Casimir bounds for spins 1 and 2 on a trivalent cage of 6 quadrilaterals, 2 pentagons and 2 heptagons

Sites 1, 4, 6, 9, 10, 12, 13, 15 have spin s = 1; sites 2, 3, 5, 7, 8, 11, 14, 16 have spin s = 2. H = Σ J Sᵢ·Sⱼ over 24 bonds:
J = 2 on 1–2, 3–4, 3–13, 4–5, 5–6, 6–7, 7–12, 8–9, 10–11, 10–16, 11–12, 13–14, 14–15, 15–16
J = 1 on 1–4, 1–15, 2–3, 2–14, 5–16, 6–9, 7–8, 8–11, 9–10, 12–13
Bound E₀, the lowest of its 2.6×10⁹ energies, by splitting H into solvable pieces.

Bounds, including those in the coupled state's steps, are rounded outwards (lower ones down, upper ones up). Gaps, the slack and its shares come from the printed numbers.

If H is a sum of pieces, E₀ is at least the sum of their lowest eigenvalues. S(A) sums the spins on the sites A, so S(A)² = Σ s(s+1) + 2Σ Sᵢ·Sⱼ. Two such spins of sizes a and b, coupled to c (written a ⊗ b → c), have S(A)·S(B) = [c(c+1) − a(a+1) − b(b+1)]/2. Images are under the 4 symmetries generated by (1 9)(2 8)(3 7)(4 6)(10 15)(11 14)(12 13) and (1 9)(2 8)(3 11)(4 10)(5 16)(6 15)(7 14)(12 13).

Minimizing each bond, E₀ ≥ −14×2×1×(2 + 1) − 5×1×(1 + 1) − 5×2×(2 + 1) = −124. That would need S₂·S(1,3,14) = −3 − 2×6 = −15, below its minimum −12.

A star is a site with some of its neighbours. A linear program shares the couplings among stars:
  S₁·S(2,4,15) ≥ −1×(4 + 1) = −5; likewise S₉·S(6,8,10)
  S₂·S(1,3,14) ≥ −2×(5 + 1) = −12; likewise S₈·S(7,9,11)
  0.5 S₁₂·S(7,11,13) ≥ −0.5×1×(5 + 1) = −3; likewise S₁₃·S(3,12,14)
  2 S₄·S(3,5) ≥ −2×1×(4 + 1) = −10; likewise S₆·S(5,7), S₁₀·S(11,16) and S₁₅·S(14,16)
  1.5 S₁₂·S(7,11) ≥ −1.5×1×(4 + 1) = −7.5; likewise S₁₃·S(3,14)
  S₅·S₁₆ ≥ −2×(2 + 1) = −6
Pairs in several pieces get their full J: 2×1 = 2 on 1–2; 1.5 + 0.5 = 2 on 3–13; 2×0.5 = 1 on 12–13 (and pairs equivalent by symmetry). So E₀ ≥ −2×5 − 2×12 − 2×3 − 4×10 − 2×7.5 − 6 = −101. Bicliques such as S(1,3)·S(2,4) gain nothing.

Any state's mean energy bounds E₀ from above. A collinear state with 2, 4, 6, 8, 10, 12, 13, 15 down frustrates 5–16, 12–13 and gives −18×4 − 4×1 + 1 + 4 = −71. In a coupled state Sᵢ acts as gᵢS(A) (projection theorem), with g = 1 at first. Joining A to B adds the energy K times the product S(A)·S(B), where K = Σ J gᵢgⱼ over the bonds between them:
  Align S(1,14,16) to 5: g = 1/5 for s = 1 and 2/5 for s = 2.
  Align S(2,13) to 3: g = 1/3 for s = 1 and 2/3 for s = 2.
  Align S(4,10) to 2: g = 1/2.
  Align S(7,11) to 4: g = 1/2.
  S(7,11) with S₁₂, 4 ⊗ 1 → 3: product (12 − 20 − 2)/2 = −5, K = 2×2×(1/2) = 2, energy −10; g scales by (20 − 5)/12 = 5/4 and −1/4.
  S(7,11,12) with S₉, 3 ⊗ 1 → 4: product (20 − 12 − 2)/2 = 3, K = 0, energy 0; g scales by (12 + 3)/20 = 3/4 and 1/4.
  S(1,14,16) with S₁₅, 5 ⊗ 1 → 4: product (20 − 30 − 2)/2 = −6, K = 1×(1/5) + 2×2×(2/5) = 1.8, energy −10.8; g scales by (30 − 6)/20 = 6/5 and −1/5.
  S(1,14,15,16) with S₃, 4 ⊗ 2 → 6: product (42 − 20 − 6)/2 = 8, K = 0, energy 0; g scales by (20 + 8)/42 = 2/3 and 1/3.
  S(1,3,14,15,16) with S(2,13), 6 ⊗ 3 → 3: product (12 − 42 − 12)/2 = −21, K = 2×(4/25)×(2/3) + 1×(1/3)×(2/3) + 2×(1/3)×(1/3) + 1×(8/25)×(2/3) + 2×(8/25)×(1/3) = 244/225, energy −1708/75; g scales by (42 − 21)/12 = 7/4 and −3/4.
  S(7,9,11,12) with S₈, 4 ⊗ 2 → 2: product (6 − 20 − 6)/2 = −10, K = 2×1×(15/32) + 2×(1/4) = 1.4375, energy −14.375; g scales by (20 − 10)/6 = 5/3 and −2/3.
  S₅ with S(7,8,9,11,12), 2 ⊗ 2 → 4: product (20 − 6 − 6)/2 = 4, K = 0, energy 0; g scales by 1/2 and 1/2.
  S(5,7,8,9,11,12) with S₆, 4 ⊗ 1 → 3: product (12 − 20 − 2)/2 = −5, K = 2×(1/2) + 2×(25/64) + 1×(5/24) = 191/96, energy −955/96; g scales by (20 − 5)/12 = 5/4 and −1/4.
  S(1,2,3,13,14,15,16) with S(5…9,11,12), 3 ⊗ 3 → 6: product (42 − 12 − 12)/2 = 9, K = 1×(−1/4)×(−25/128) + 1×(14/25)×(5/8) = 1021/2560, energy 9189/2560; g scales by 1/2 and 1/2.
  S(1,2,3,5…9,11…16) with S(4,10), 6 ⊗ 2 → 4: product (20 − 42 − 6)/2 = −14, K = 1×(7/50)×(1/2) + 2×(7/24)×(1/2) + 2×(5/16)×(1/2) + 1×(25/192)×(1/2) + 2×(125/512)×(1/2) + 2×(7/25)×(1/2) = 9703/7680, energy < −17.6877.
So E₀ ≤ −10 − 10.8 − 1708/75 − 14.375 − 955/96 + 9189/2560 − 17.6877 < −81.994, with S = 4.

method | certified E₀ | relative gap to −88.877
24 bonds | ≥ −124.000 | 40%
+ 64 stars | ≥ −101.000 | 14%
+ 6 bicliques | ≥ −101.000 | 14%
+ mixtures of S(A)², S(B)², S(A)·S(B) on pairs, ≤ 6 connected sites, stars or bicliques (0.4 s) | ≥ −96.571 | 8.7%
SDP, ⟨O†O⟩ ≥ 0 for O linear in the spins (39 moments, <0.1 s) | ≥ −123.015 | 38%
SDP, O quadratic (1965 moments, 5 s) | ≥ −90.206 | 1.5%
collinear | ≤ −71.000 | 20%
coupled | ≤ −81.994 | 7.7%
matrix-product state (80 multiplets kept, S = 2, 5 s) | ≤ −88.877 | 0

Uncertified ⟨Sᵢ·Sⱼ⟩, averaged over images, in the matrix-product state (coupled state in brackets): −2.68 (−2.37) on 1–2, −0.83 (−1.03) on 1–4, −4.42 (−4.63) on 2–3, −2.29 (−2.03) on 3–4, −2.41 (−2.39) on 3–13, −2.00 (−2.26) on 4–5, −3.83 (3.15) on 5–16, 0.22 (0.44) on 12–13. The last split's slack, −88.877 + 101 = 12.123, divides among its pieces by how far their means in that state (from unrounded correlations) exceed their minima:
piece | mean | minimum | share with images
2 S₄·S(3,5) | −8.57 | −10 | 47%
S₅·S₁₆ | −3.83 | −6 | 18%
0.5 S₁₂·S(7,11,13) | −2.30 | −3 | 12%
S₁·S(2,4,15) | −4.33 | −5 | 11%
S₂·S(1,3,14) | −11.51 | −12 | 8%
1.5 S₁₂·S(7,11) | −7.23 | −7.5 | 4%